An electron in a tetragonal nanocrystal with 16 facets

In nm, the crystal is cut out by 2x + z ≤ 9 and x + 2z ≤ 12, with their images under all sign changes and the exchange of x and y. Bound the lowest eigenvalue λ of the continuum −∇² with hard walls, and the confinement energy 38.1λ/m meV for an effective mass of m = 0.04 electron masses.

Bounds are rounded outwards (lower ones down, upper ones up). Gaps, percentages and energies in meV come from the printed bounds.

facet | copies | corners | area | distance from (0, 0, 0) | copies×area/distance
2x + z = 9 | 8 | (9/2, −9/2, 0), (9/2, 9/2, 0), (2, 2, 5), (2, −2, 5) | 65√5/4 | 9√5/5 | 650/9
x + 2z = 12 | 8 | (2, −2, 5), (2, 2, 5), (0, 0, 6) | 2√5 | 12√5/5 | 20/3

The volume is 390 + 64 = 454, and a ball of that volume has a lower level (Faber–Krahn), so λ ≥ 0.4341. A trial state that is constant on scaled copies of the surface gives λ ≤ π²Σ(area/distance)/(3×volume) ≈ π²×78.889/(3×454.00), at most 0.5717.

The section at height z or −z has the area S = 81 − 18z + z² for 0 ≤ z ≤ 5 and 576 − 192z + 16z² for 5 ≤ z ≤ 6. By Faber–Krahn in the plane it costs at least V = (2.4048255…)²π/S, so the lowest level of −f″ + Vf is a lower bound. With each slab's least V, integrate −f″ + Vf = 0.403f downwards from f(6) = 0:

down to z | largest S | V ≥ | −f′/f
5.6 | 2.560 | 7.09 | 3.33
5.2 | 10.24 | 1.77 | 1.71
4.8 | 17.64 | 1.02 | 1.17
4.4 | 21.16 | 0.858 | 0.926
4 | 25.00 | 0.726 | 0.772
3.6 | 29.16 | 0.623 | 0.658
3.2 | 33.64 | 0.540 | 0.565
2.8 | 38.44 | 0.472 | 0.484
2.4 | 43.56 | 0.417 | 0.410
2 | 49.00 | 0.370 | 0.341
1.6 | 54.76 | 0.331 | 0.274
1.2 | 60.84 | 0.298 | 0.209
0.8 | 67.24 | 0.270 | 0.143
0.4 | 73.96 | 0.245 | 0.075
0 | 81.00 | 0.224 | 0.0029

With no node and f still growing at the middle, λ ≥ 0.403. Among states even under x → −x, y → −y and z → −z, Liu's Crouzeix–Raviart bound (8570 faces) puts the first two levels above 0.454 and 1.15. Given the second, Lehmann–Goerisch turns each Ritz upper bound into a lower one, here with polynomials on 56 tetrahedra:

degree | functions | lower | upper | gap/upper | time
2 | 87 | 0.4749 | 0.4832 | 1.7% | 10 ms
3 | 278 | 0.47820 | 0.47852 | 0.067% | 20 ms
4 | 642 | 0.478320 | 0.478386 | 0.014% | 70 ms
6 | 2113 | 0.4783504 | 0.4783603 | 0.0021% | 0.4 s

With 0.4783504 ≤ λ ≤ 0.4783603, the energy is 455.628 to 455.639 meV, of which Faber–Krahn proves 91% and the slices 84%. The lowest level that is odd under x → −x lies in [1.00383, 1.00406], by the same method, so it is 500.50 to 500.74 meV higher. The lowest level that is odd under z → −z lies in [0.88497, 0.88525], by the same method, so it is 387.29 to 387.58 meV higher.